Temple and Schur bounds for Fe₄ as a three-armed star

All 4 sites are Fe³⁺ (s = 5/2). H = Σ J Sᵢ·Sⱼ over 3 bonds (model values, cm⁻¹):
J = 50 on 1–3
J = 25 on 1–2
J = 20 on 1–4
Bound E(S), the lowest energy of total spin S, and find the ground state's spin.

Bounds are rounded outwards (lower ones down, upper ones up), and the squared elements w and the terms of Schur's sum are rounded up. Errors and differences come from the printed numbers.

With S(…) summing spins, H is H₀ = 25 S₁·S(2,3,4) plus V = 25 S₁·S₃ − 5 S₁·S₄. If S(2,4) and S(2,3,4) have spins a and b, H₀ has Kambe's levels ε = −12.5 b(b+1) + 12.5 S(S+1) − 109.375. Piece by piece,
  25 S₁·S₃ ≥ −25×(5/2)×(5/2 + 1) = −218.75
  −5 S₁·S₄ ≥ −5×(5/2)×(5/2) = −31.25
So V ≥ −218.75 − 31.25 = −250.

By Weyl, a sector's nth level is at least its nth ε − 250; ρ is this bound for n = 2. Its first Kambe state has ⟨H⟩ = η ≥ E, where each bond of V adds J × projection factors × the dot product of the groups it joins. V's squared elements w to other states follow from 6j symbols, and only nonzero ones are listed. Temple gives E ≥ η − Σw/(ρ − η) if η < ρ. The Schur complement gives E ≥ L if L < ρ and Σ w/(ε − 250 − L) ≤ η − L.

S = 5, 21 multiplets: (a, b) = (5, 15/2) at ε = −531.25, (4, 13/2) at −343.75, (5, 13/2) at −343.75, (3, 11/2) at −181.25, …
  η = −531.25 + 25×(1/3)×(−85/4) − 5×(1/3)×(−85/4) = −8075/12, between −672.917 and −672.916, and ρ = −593.75.
  To (4, 13/2) at −343.75: w = 5²×50/21 < 59.53
  To (5, 13/2) at −343.75: w = (2×25 + 5)²×50/63 < 2401
  Temple: E ≥ −672.917 − 2460.53/79.166 ≥ −704.00.
  Schur: L = −696.8 works, as 59.53/103.05 + 2401/103.05 ≤ 0.578 + 23.3 = 23.878 ≤ 23.883.

S = 4, 24 multiplets: (a, b) = (4, 13/2) at ε = −468.75, (5, 13/2) at −468.75, (3, 11/2) at −306.25, (4, 11/2) at −306.25, …
  η = −468.75 + 25×(5/13)×(−75/4) − 5×(4/13)×(−75/4) = −16125/26, between −620.193 and −620.192. The lowest ε is degenerate, so Weyl's E ≥ −718.75 stands.

S = 3, 24 multiplets: (a, b) = (3, 11/2) at ε = −406.25, (4, 11/2) at −406.25, (5, 11/2) at −406.25, (2, 9/2) at −268.75, …
  η = −406.25 + 25×(5/11)×(−65/4) − 5×(3/11)×(−65/4) = −568.75. The lowest ε is degenerate, so Weyl's E ≥ −656.25 stands.

S = 6, 15 multiplets: (a, b) = (5, 15/2) at ε = −381.25, (4, 13/2) at −193.75, (5, 13/2) at −193.75, (3, 11/2) at −31.25, …
  η = −381.25 + 25×(1/3)×(−61/4) − 5×(1/3)×(−61/4) = −5795/12, between −482.917 and −482.916, and ρ = −443.75.
  To (4, 13/2) at −193.75: w = 5²×187/42 < 111.4
  To (5, 13/2) at −193.75: w = (2×25 + 5)²×187/126 < 4490
  Temple: E ≥ −482.917 − 4601.4/39.166 ≥ −600.41.
  Schur: L = −533.94 works, as 111.4/90.19 + 4490/90.19 ≤ 1.236 + 49.784 = 51.02 ≤ 51.023.

Diagonalization certifies −682.8742 ≤ E(5) ≤ −682.8741. Errors from that upper end, relative to η − E ≈ −672.916 + 682.8741 = 9.9581, with Schur and Ritz keeping the lowest Kambe states exactly:
  Weyl: ≥ −781.25 (988%)
  Temple: ≥ −704.00 (212%)
  1 state: ≥ −696.8 (140%), ≤ −672.916 (100%)
  3 states: ≥ −683.45 (5.8%), ≤ −682.23 (6.5%)
  6 states: ≥ −682.894 (0.20%), ≤ −682.842 (0.32%)
  10 states: ≥ −682.8747 (<0.01%), ≤ −682.8729 (0.012%)
Second-order perturbation theory, −672.916 − 59.53/187.5 − 2401/187.5 ≈ −686.04, is too low by 32% of η − E.

For other spins Weyl gives E(2) ≥ −593.75 from (2, 9/2), E(1) ≥ −531.25 from (1, 7/2), E(0) ≥ −468.75 from (0, 5/2), and no less for the rest. That leaves S = 4 and 5 open. With every sector diagonalized, E(5) ≤ −682.8741 and any other spin has E ≥ −630.985, so 5 is lowest, by at least 51.8891 cm⁻¹.